Bounds on the spin states of a dimer of corner-sharing t₂g ions with four electrons

The cluster has six orbitals and four electrons, with model parameters in eV:
- ions A and B: orbitals xz, yz and xy at ε = 0, with xz raised by 1; U = 2, J = 0.3
Each atom has Σ εᵢnᵢ + U Σ nᵢ↑nᵢ↓, plus Kanamori's (U − 5J/2)nᵢnⱼ − 2J Sᵢ·Sⱼ + J(c†ᵢ↑c†ᵢ↓cⱼ↓cⱼ↑ + h.c.) for each pair of its orbitals. The hopping −t Σσ (c†ᵢσ cⱼσ + h.c.) has t = 0.4 for A(xz)–B(xz) and A(yz)–B(yz).

E(S) is this finite model's lowest energy with total spin S, measured from 2.2 eV, the rounded minimum without hopping. Which spin is lowest, and how much of the Hilbert space does a proof need?

Bounds are rounded outwards (lower ones down, upper ones up, after a tiny safety margin that can shift even round values). Unless stated otherwise, differences and percentages come from the printed numbers, and those marked ≤ are rounded up.

Write n(s) for an atom with n electrons and spin s. The atomic multiplets used below are
- A and B: 1(1/2) at 0; 2(1) at 1.1 and 2.1; 2(0) at 1.7 and 2.7; 3(1/2) at 4.456 and 6.544

Sort the states of spin S into classes by the multiplet on each atom, merging classes that differ by a symmetry of the bond pattern. If a state's parts have lengths xₖ, then ⟨H⟩ ≥ Σ fₖxₖ² − 2Σ τₖₗxₖxₗ, where fₖ is class k's atomic energy and τₖₗ, for l < k, is the norm of the hopping between two classes. So this comparison matrix's lowest eigenvalue bounds E(S) from below. H also conserves the parity of the electron count in each of {A(xz), B(xz)}, {A(yz), B(yz)}, A(xy) and B(xy), so each parity sector can have its own matrix, and E(S) is at least the least of their bounds. Numerically a lowest state lies in (even, even, odd, odd) for S = 0, 1 and 2. There the matrix has six classes for S = 0, six classes for S = 1 and two classes for S = 2.

class | A B | f | τ to earlier rows, S = 0 | τ to earlier rows, S = 1 | τ to earlier rows, S = 2 | x² at the bound, S = 0 | true weight
1 | 2(1) 2(1) | 0 | – | – | – | 0.914 | 0.915
2 | 2(1) 2(0) | 0.6 | no such state | – | no such state | – | –
3 | 2(0) 2(0) | 1.2 | – | no such state | no such state | 0.006 | 0.007
4 | 2(1) 2(1) | 2 | – | – | – | 0.0004 | 0.00004
5 | 3(1/2) 1(1/2) | 2.256 | 0.685 to 1, 0.396 to 3, 0.101 to 4 | 0.560 to 1, 0.560 to 2, 0.0821 to 4 | no such state | 0.079 | 0.078
6 | 2(1) 2(0) | 2.6 | no such state | 0.0821 to 5 | no such state | – | –
7 | 2(0) 2(0) | 3.2 | 0.0581 to 5 | no such state | no such state | 0.00006 | <10⁻⁵
8 | 3(1/2) 1(1/2) | 4.344 | 0.101 to 1, 0.0581 to 3, 0.685 to 4, 0.396 to 7 | 0.0821 to 1, 0.0821 to 2, 0.560 to 4, 0.560 to 6 | no such state | 0.0007 | 0.0004

With their entries unrounded, the matrices' lowest eigenvalues are at least −0.2038, −0.1597 and −0.0001. Next, keep all states below a cut in f. Alone they give an upper bound. Keeping their coupling to the rest, whose own block is replaced by floors from its comparison matrix, gives a lower bound. For S = 0 the cuts keep 1, 38 and 92 of 105 states. The last row is a verified diagonalization, and the others took 0.3 s in all.

method | E(0) | E(1) | E(2)
classes by charge alone | ≥ −0.675 | ≥ −0.451 | ≥ −0.271
classes by multiplet | ≥ −0.230 | ≥ −0.170 | ≥ −0.001
classes by multiplet and parity | ≥ −0.204 | ≥ −0.160 | ≥ −0.001
cut at 1 eV | [−0.204, 0.001] | [−0.160, 0.001] | [−0.001, 0.001]
cut at 3 eV | [−0.203, −0.200] | [−0.159, −0.157] | [−0.001, 0.001]
cut at 6 eV | [−0.203, −0.202] | [−0.159, −0.158] | [−0.001, 0.001]
all states | [−0.2028, −0.2027] | [−0.1588, −0.1587] | [−0.0001, 0.0001]

For S = 0 the multiplet bound in the sector shown misses the last row's upper end by 0.0011 eV, or 0.54% of |E(0)|, which measures the gain from hopping. Making the true state's couplings between classes all negative accounts for 100% of the unrounded slack; that part is interference around loops of classes. The ground state is a singlet, and the triplet is 43.9 to 44.1 meV higher. Given its upper bound, the rows down to classes by multiplet already exclude the other spins shown. Successive intervals from S = 0 are in the ratio 1 : 3.61, where a Heisenberg coupling gives 1 : 2 and pure double exchange gives equal ones.

With every hopping scaled, the bound by multiplet and parity and a numerical eigenvector give these brackets.

factor | E(0) | E(1) | E(2) | width/|E(0)|
0.25 | [−0.01314, −0.01313] | [−0.00888, −0.00886] | [−0.00001, 0.00001] | ≤0.08%
0.5 | [−0.05227, −0.05219] | [−0.03659, −0.03653] | [−0.00001, 0.00001] | 0.15%
1.5 | [−0.4377, −0.4334] | [−0.3800, −0.3757] | [−0.00001, 0.00001] | 0.99%
2 | [−0.731, −0.720] | [−0.675, −0.663] | [−0.14190, −0.14189] | 1.5%